Quantum Max Cut on a tree with 6 vertices, with weights

On 6 qubits, hᵢⱼ = (1 − SWAPᵢⱼ)/2 projects on a singlet. Bound the top eigenvalue λ of Σ w hᵢⱼ over the 5 edges:
w = 3 on 2–3
w = 2 on 1–2, 4–5, 4–6
w = 1 on 3–4

Bounds are rounded outwards (lower ones down, upper ones up). Percentages come from the printed bounds, and the share of λ that the matching achieves is rounded down.

Any state's score bounds λ from below. A maximum cut, {1,3,5,6} | {2,4}, takes every edge, and scores 10/2 as a product state. Singlets on the matching 2–3, 4–5 leave 1/4 on the other edges, and score 5 + 5/4 = 6.25.

From above, a star of d edges has Σh ≤ (d+1)/2, so the positive parts of 2⟨h⟩ − 1 form a fractional matching. Its dual, yᵢ + yⱼ ≥ w with y = 3 on {2} and 2 on {4} (0 elsewhere), gives λ ≤ (10 + 5)/2 = 7.5.

Squares of Hermitian operators are nonnegative, and expand by h² = h and {hᵢⱼ, hᵢₖ} = (hᵢⱼ + hᵢₖ − hⱼₖ)/2.
  (9 − 4h₁₂ − 7h₂₃)² = 81 − 42h₁₂ − 63h₂₃ − 14h₁₃, weight 13
  (5 − h₃₄ − 3(h₄₅ + h₄₆))² = 25 − 6h₃₄ − 15(h₄₅ + h₄₆) − 1.5(h₃₅ + h₃₆) − 4.5h₅₆, weight 14
  (7 − 2h₃₄ − 4(h₄₅ + h₄₆))² = 49 − 16h₃₄ − 28(h₄₅ + h₄₆) − 4(h₃₅ + h₃₆) − 8h₅₆, weight 12
The weighted sum is ≥ 0, with constant 13×81 + 14×25 + 12×49 = 1991. Dropping non-edges, each coefficient of −h should reach 273w:
  1–2: 13×42 = 546
  2–3: 13×63 = 819
  3–4: 14×6 + 12×16 = 276
  4–5, 4–6: 14×15 + 12×28 = 546
So λ ≤ 1991/273 < 7.2931.

Diagonalization certifies 7.15893 ≤ λ ≤ 7.15894. Measured from the lower end, the stars are 4.8% off and these squares 1.9%. At level k of a hierarchy, a semidefinite program finds the best sum of squares of degree-k polynomials in Paulis or swaps:
  Pauli level 1 (11 moments): λ ≤ 10.0001, 40% off
  swap level 1 (38 moments): λ ≤ 7.1686, 0.14% off
  Pauli level 2 (38 moments): λ ≤ 7.15986, 0.013% off
  swap level 2 (47 moments, 0.2 s): λ ≤ 7.15894, <0.001% off

Uncertified ⟨h⟩ at swap level 1 (in brackets, the top eigenstate), for one edge of each symmetry class: 0.62 (0.62) on 1–2, 0.85 (0.85) on 2–3, 0.40 (0.39) on 3–4, 0.74 (0.74) on 4–5.

Total spin 3 scores 0. For each lower total spin S, the top eigenvalue, and its bound from swap level 1 with ⟨hS²⟩ = S(S+1)⟨h⟩ imposed:
  S = 2, irrep [5,1], dimension 6 − 1 = 5: x/2 ≈ 4.074, where x⁴ − 18x³ + 103x² − 194x + 72 = 0; bound 4.074
  S = 1, irrep [4,2], dimension 15 − 6 = 9: 7.159; bound 7.165
  S = 0, irrep [3,3], dimension 20 − 15 = 5: x/2 ≈ 6.985, where x³ − 24x² + 151x − 152 = 0; bound 6.985
Only S = 1 has a bound reaching λ.

By the printed squares alone, the matching achieves 6.25/7.2931 ≥ 85.6% of λ.